The quadrupole polarizability of a harmonic well with a repulsive 1/r² core, in two dimensions

One particle moves in the 2D continuum with H = −½∇² + V and V = 2/r² + r²/2. The positive function ψ = r² exp(−r²/2) solves Hψ = Eψ with E = 3, and so is the ground state. For W = r² cos 2φ, bound α = 2⟨Wψ|(H − E)⁻¹|Wψ⟩/⟨ψ|ψ⟩ from both sides, using only averages in ψ. Bounds are rounded outwards. Widths are taken from the printed bounds; other table entries, intermediate steps and diagnostics use unrounded values.

As an exception, percentages come from the printed numbers.

The density ψ² has ⟨r²⟩ = 3, ⟨r⁴⟩ = 12 and ⟨r⁶⟩ = 60. With u = rψ′/ψ, ⟨u²r²⟩ = 24, ⟨u²r⁴⟩ = 168 and ⟨u²r⁶⟩ = 1320, and by parts ⟨2urᵏ⟩ = −(k + 2)⟨rᵏ⟩. The angular factor Y = cos 2φ has mean square 1/2, and −r²∇²Y = 4Y.

For a trial response Fψ, the energy above E is ½⟨|∇F|²⟩, so Hylleraas's principle reads α ≥ ⟨4FW − |∇F|²⟩. With F = f(r)Y this is (1/2)⟨4fr² − f′² − 4f²/r²⟩. The best multiple of r² gives Kirkwood's α ≥ (1/2)×24²/24 = 12. Adding r⁴ gives the matrix [24, 144; 144, 1200] and source v = (24, 120), so f = 10r²/7 − r⁴/14 and α ≥ (1/2)×(180/7) = 90/7 ≈ 12.857.

From above, take any flow J that carries the induced charge, −∇·(ψ²J) = 2ψ²W. Then ⟨4FW − |∇F|²⟩ = ⟨|J|² − |J − ∇F|²⟩, so α ≤ ⟨|J|²⟩ (Thomson's principle), with no need for a gap. For J = aY r̂ + br∇Y, any a(r) fixes 4b = 2r³ + ra′ + (1 + 2u)a, and α ≤ (1/2)⟨a² + 4b²⟩. A purely angular flow gives α ≤ (1/2)⟨r⁶⟩ = 30. For a = cr, the bound is (1/8)[240 − 2×96c + Bc²], with B = 4×24 − 8×3 = 72. At c = 4/3 it is α ≤ 14. Two terms have B = [72, 384; 384, 2640] and the source 4v, so a = 60r/37 − 2r³/37 and α ≤ 510/37 ≈ 13.784.

With n terms on each side (powers 2, 4, 6, 8, … in f, and one lower in a):
n | ms | α ≥ | α ≤ | width/α
1 | 1 | 12.0 | 14.0 | 15%
2 | 2 | 12.85 | 13.79 | 6.9%
3 | 3 | 13.20 | 13.71 | 3.7%
4 | 5 | 13.36 | 13.68 | 2.4%
6 | 14 | 13.50 | 13.65 | 1.1%
8 | 27 | 13.559 | 13.636 | 0.57%
12 | 73 | 13.598 | 13.629 | 0.23%

Before rounding, the width is exactly ⟨|J − ∇F|²⟩. Kirkwood's value, 12, is 12% too low. Read backwards with the last row, Unsöld's α ≤ 2⟨W²⟩/Δ limits the gap Δ from E to this channel's spectrum to at most 0.8825.